Dicke model of 50 + 50 + 10 qubits

Qubits with Pauli matrices X, Y, Z form groups of N = 50, 50 and 10, and Σₛ sums over group s. They couple to an untruncated mode through q = a + a† and yₛ = ΣₛXᵢ/√Nₛ. In units of a's quantum,
H = a†a + 0.5Σ₁Zᵢ + 0.75Σ₂Zᵢ + Σ₃Zᵢ + 0.2qy₁ + 0.6qy₂ + 0.4qy₃.
Enclose the ground energy E over all spin sectors, and ⟨q²⟩.

Bounds are rounded outwards (lower ones down, upper ones up), and product states' energies are rounded up. Gaps come from the printed numbers.

With |A|² = A†A, a†a = |a − a†|²/4 + q²/4 − 1/2, so the commuting coordinates x = (q, y₁, y₂, y₃) have the potential xᵀKx/4, with K = [1, 0.4, 1.2, 0.8; 0.4, 0, 0, 0; 1.2, 0, 0, 0; 0.8, 0, 0, 0]. The qubits' splittings are Δ = 1, 1.5, 2. If each group were an oscillator (Holstein–Primakoff), the squared frequencies would be the eigenvalues of diag(1, 1, 1.5, 2)(K + diag(0, 1, 1.5, 2)), so z⁴ − 8.25z³ + 18.9z² − 8.29z − 3.96 = 0 and z ≈ −0.279, 1.07, 2.95, 4.51. A negative root means that ⟨X⟩ = 0 is unstable at large N, so there is no estimate. A product state with ⟨X⟩ = 0.473, 0.732, 0.768, and each mode in its best Gaussian state, gives E ≤ −76.504. Ritz's method on 4459 permutation-symmetric states about it gives E ≤ −76.605, a gain of C ≈ 0.101.

From below, subtract |A|²/4 for one operator A on each mode and each qubit, as if the ground state were a Gaussian in x.
For a: A = (a − a†) + 0.691q + 0.317y₁ + 0.836y₂ + 0.461y₃. Its commutator leaves (0.691 − 1)/2 = −0.1545.
For a qubit of group 1: A = −icY + 1.066(X − y₁/√50) + (0.263q + 1.009y₁ − 0.135y₂ − 0.064y₃)/√50. Its own X has the weight 1.066 + (1.009 − 1.066)/50 = 1.06486, so c = 1/1.06486 ≈ 0.93909 makes the commutator supply 0.5Z. In the sum over the group, Σ(X − y/√N)² = N − y² and its cross terms cancel, so the group costs 50(c² + 1.066²)/4 ≤ 25.229.
For a qubit of group 2: A = −icY + 1.484(X − y₂/√50) + (0.582q − 0.113y₁ + 1.21y₂ − 0.131y₃)/√50. Its own X has the weight 1.484 + (1.21 − 1.484)/50 = 1.47852, so c = 1.5/1.47852 ≈ 1.01453, and the cost is 50(c² + 1.484²)/4 ≤ 40.395.
For a qubit of group 3: A = −icY + 1.768(X − y₃/√10) + (0.338q − 0.057y₁ − 0.138y₂ + 1.7y₃)/√10. Its own X has the weight 1.768 + (1.7 − 1.768)/10 = 1.7612, so c = 2/1.7612 ≈ 1.1356, and the cost is 10(c² + 1.768²)/4 ≤ 11.039.
Let W's rows be the linear forms in x that end each A. What is left of K is
K + diag(0, 1.066², 1.484², 1.768²) − WᵀW = [0.000382, 0.000618, 0.000253, −0.000077; 0.000618, 0.001768, 0.000067, 0.000536; 0.000253, 0.000067, 0.001991, −0.000926; −0.000077, 0.000536, −0.000926, 0.002046].
That is positive semidefinite, with the nonzero pivots 3.8e-4, 7.7e-4, 0.0017, 0.0013, so E ≥ −0.1545 − 25.229 − 40.395 − 11.039 = −76.8175.

With more digits, and with parts of W left out:
restriction | lower bound | gap/C | time
no x in the mode's A (adiabatic) | −77.005 | 4.0 | 10 ms
W diagonal | −78.659 | 20 | 20 ms
no q in the qubits' A | −77.036 | 4.3 | 20 ms
no y in the mode's A | −77.002 | 3.9 | 10 ms
no restriction | −76.803 | 2.0 | 10 ms

Re-optimized squares give H + 0.01q² ≥ −75.97 and H − 0.01q² ≥ −77.78. Subtracting E ≤ −76.605 and dividing shows 63.5 ≤ ⟨q²⟩ ≤ 117.5 in the ground state, where a's vacuum has 1.

With one thing changed, and C taken afresh in each row:
change | product state's ⟨X⟩ | its energy | oscillator estimate | E | gap/C
mode–qubit couplings × 0.25 | 0, 0, 0 | −72.5000000 | −72.5139788 | [−72.5139775, −72.5139745] | 2.1e-4
× 0.5 | 0, 0, 0 | −72.500000 | −72.561844 | [−72.561780, −72.561737] | 7.0e-4
× 0.75 | 0, 0, 0 | −72.5000 | −72.6832 | [−72.6821, −72.6809] | 0.0066
× 1.5 | 0.856, 0.957, 0.965 | −121.236 | unstable | [−121.419, −121.259] | 7.0
× 2 | 0.951, 0.987, 0.99 | −199.2941 | unstable | [−199.4098, −199.3027] | 12
each N × 4 | 0.473, 0.732, 0.768 | −306.017 | unstable | [−306.317, −306.117] | 2.0
each N × 20 | 0.473, 0.732, 0.768 | −1530.087 | unstable | [−1530.387, −1530.187] | 2.0